Two equal rooms joined by three doors

The hard box 0 < x < 18, 0 < y < 11 has a thin hard wall at x = 9, open for 0 < y < 1, 3 < y < 4 and 5 < y < 7. Bound the lowest levels of the continuum −∇².

Bounds, including those on the lowest level's shift, are rounded outwards (lower ones down, upper ones up). Gaps and the shift come from the printed numbers.

Without the wall, the first levels are 445π²/39204 = 0.1120 and 202π²/9801 = 0.2034139. With the doors shut, the first is 202π²/9801 = 0.2034139. At energy E, the mode sin qy with q = mπ/11 has κ = √(q² − E), and with unit value at the wall and zero at both ends, its slope drops there by D = 2κ coth 9κ.

Weinstein's method lowers the levels by relaxing ψ = 0 on the wall to the single condition ∫gψ dy = 0. Take g = 1 on (1, 1.25), 2 on (1.25, 2.75), 6 on (2.75, 3), 7 on (4, 4.25), 4 on (4.25, 4.75), 10 on (4.75, 5), 12 on (7, 7.25) and 2 on (7.25, 11), so that G = ∫g sin qy dy = [cos(q) + cos(5q/4) + 4 cos(11q/4) − 6 cos(3q) + 7 cos(4q) − 3 cos(17q/4) + 6 cos(19q/4) − 10 cos(5q) + 12 cos(7q) − 10 cos(29q/4) − 2 cos(11q)]/q. At E = 0.191:

m | κ | D | G | G²/D ≤
1 | 0.3308066i | −3.9897 | 15.1085 | −57.21
2 | 0.36779 | 0.7375 | −0.316 | 0.14
3 | 0.7370 | 1.474 | 3.931 | 10.49
4 | 1.0555 | 2.111 | −2.753 | 3.60
5 | 1.3595 | 2.719 | −0.584 | 0.13
6 | 1.657 | 3.314 | 2.420 | 1.77
7 | 1.951 | 3.902 | 3.145 | 2.54
8 | 2.2426 | 4.485 | −8.085 | 14.58
9 | 2.533 | 5.066 | −3.1593 | 1.98
10 | 2.8224 | 5.645 | 4.450 | 3.51

The later terms add at most 15.65, for a total of at most −2.82. A negative total means that the constraint removes the one level below E, so λ₁ ≥ 0.191. From above, let ψ solve −∇²ψ = Eψ in each room. Across the doors it is piecewise linear, with 0 at the ends and 0 at 0.5, 3 at 3.5, 6 at 5.5, 6 at 6 and 5 at 6.5. Its transform is F = [−6 sin(3q) + 12 sin(7q/2) − 6 sin(4q) − 12 sin(5q) + 12 sin(11q/2) + 2 sin(6q) + 8 sin(13q/2) − 10 sin(7q)]/q². At E = 0.196:

m | κ | D | F | F²D ≤
1 | 0.3382795i | −6.947 | 9.614 | −642.1
2 | 0.3609 | 0.7240 | −0.827 | 0.5
3 | 0.7336 | 1.467 | −7.044 | 72.8
4 | 1.053 | 2.106 | 2.688 | 15.3
5 | 1.3576 | 2.715 | 4.009 | 43.7
6 | 1.6554 | 3.311 | −4.856 | 78.1
7 | 1.9496 | 3.899 | −2.392 | 22.4
8 | 2.2415 | 4.483 | 5.4675 | 134.1
9 | 2.532 | 5.064 | 2.057 | 21.5
10 | 2.8215 | 5.643 | −3.773 | 80.4

The later terms add at most 117.6, for a total of at most −55.7. This has the sign of ∫|∇ψ|² − Eψ², so λ₁ ≤ 0.196. With several functions of each kind the sums become matrices, whose negative eigenvalues count the levels. The first row below starts afresh, with a constant g on each piece of wall and a single hat function in each door, and later rows subdivide these, most finely near the wall's tips. Levels that the first row already fixes to within 0.05% are left out.

functions g, ψ | λ₁ | λ₃ | λ₅ | λ₁'s gap/shift | time
3, 3 | 0.1867 to 0.1966 | 0.4413 to 0.4464 | 0.497 to 0.540 | 102% | 0.2 s
14, 10 | 0.1928 to 0.1945 | 0.4448 to 0.4457 | 0.5242 to 0.5306 | 17% | 0.2 s
26, 21 | 0.19348 to 0.19387 | 0.4452 to 0.4455 | 0.5266 to 0.5283 | 4.0% | 0.3 s
53, 48 | 0.193656 to 0.193692 | 0.4453 to 0.4454 | 0.5273 to 0.5276 | 0.37% | 0.7 s

The shift of λ₁ from the shut room is 0.009721 to 0.009758, and the table divides by the first. This shift is also the splitting from the lowest odd state, since that ignores the doors.